A stack of four layers of electrons and holes

Fermions with the Coulomb interaction fill parallel planes, each with density 1/(πr_s²) and a neutralizing background in that plane, with no tunnelling. In Hartree units, we bound the ground-state energy per particle, ε, for d = 5, 10 and 20.

Layer | Height z | Charge | r_s | Flavours | Principal masses
1 | 0 | −1 | 10 | 2 | 1
2 | d | 1 | 10 | 2 | 1, 2
3 | 2d | 1 | 6 | 1 | 1
4 | 3d | 1 | 15 | 2 | 1, 5

Bounds on ε are rounded outwards (lower ones down, upper ones up). Gaps and the trial's gain come from the printed numbers.

A layer with ν flavours has kinetic energy at least t = 1/(ν m r_s²), and its Fermi sea has the exchange energy −8/(3π√ν r_s), with m the masses' geometric mean and exchange reduced by the ellipse. From above, each layer is independently a sea, a polarized sea or a crystal (a polarized determinant of Gaussians on a triangular lattice). Let x be its share of the particles.

Layer | Share x | t | Exchange | Best state | Kinetic | Potential
1 | 9/47 | 0.00500 | −0.0600 | crystal | 0.0173 | −0.0974
2 | 9/47 | 0.00354 | −0.0596 | crystal | 0.0130 | −0.0974
3 | 25/47 | 0.0278 | −0.141 | crystal | 0.0352 | −0.1530
4 | 4/47 | 0.000994 | −0.0385 | crystal | 0.00631 | −0.0675
So Σxt = 0.0165 and ε ≤ −0.099.

From below (Onsager, Lieb–Narnhofer), smear each charge of layer i, and its background, over a ball of radius Rᵢ, and let zᵢⱼ be the layers' distances. By Newton's theorem that can only lower repulsion, and leaves attraction alone if Rᵢ + Rⱼ ≤ zᵢⱼ. The smeared energy is positive, once the self-energies 3x/(5R) are added. A sheet's potential is −2πn|z|, so unsmearing the backgrounds costs xᵢ⟨|zᵢⱼ + h − h′| − zᵢⱼ⟩/r_s,j² for each ordered pair of layers, h and h′ being heights in their balls. Within a layer that's 18xR/(35r_s²). For hollow shells 3/5 and 18/35 become 1/2 and 2/3.

d = 5 | 1 | 2 | 3 | 4
R | 2.5 | 2.5 | 6 | 7.6
R/r_s | 0.25 | 0.25 | 1.0 | 0.51
self-energy | 0.0460 | 0.0460 | 0.0532 | 0.0067
own background | 0.0025 | 0.0025 | 0.0456 | 0.0015
Opposite charges about touch for 1–2 (2.5 + 2.5 ≤ 5). The overlap 3–4 (6 + 7.6 > 5) costs 0.0025 and 2–3 (2.5 + 6 > 5) costs 0.0006. The remaining overlap 2–4 costs less than 0.0001. So ε ≥ 0.0165 − 0.1519 − 0.0521 − 0.0032, which certifies −0.191.

d = 10 | 1 | 2 | 3 | 4
R | 5 | 5 | 6.4 | 10.8
R/r_s | 0.50 | 0.50 | 1.1 | 0.72
self-energy | 0.0230 | 0.0230 | 0.0499 | 0.0047
own background | 0.0049 | 0.0049 | 0.0486 | 0.0021
Opposite charges about touch for 1–2 (5 + 5 ≤ 10). The overlap 3–4 (6.4 + 10.8 > 10) costs 0.0005. The remaining overlap 2–3 costs less than 0.0001. So ε ≥ 0.0165 − 0.1006 − 0.0605 − 0.0006, which certifies −0.146.

d = 20 | 1 | 2 | 3 | 4
R | 10 | 10 | 6.5 | 16.1
R/r_s | 1.0 | 1.0 | 1.1 | 1.1
self-energy | 0.0115 | 0.0115 | 0.0491 | 0.0032
own background | 0.0098 | 0.0098 | 0.0494 | 0.0031
Opposite charges about touch for 1–2 (10 + 10 ≤ 20). The overlap 3–4 costs less than 0.0001. So ε ≥ 0.0165 − 0.0753 − 0.0721 − 0.0001, which certifies −0.131.

ε ≥ | d = 5 | d = 10 | d = 20
equal shells | −0.216 (R = 2.5) | −0.147 (R = 5) | −0.143 (R = 6.3)
unequal shells | −0.182 | −0.145 | −0.137
unequal balls | −0.191 | −0.146 | −0.131
best gap/0.116, the trial's gain over Σxt | 72% | 40% | 28%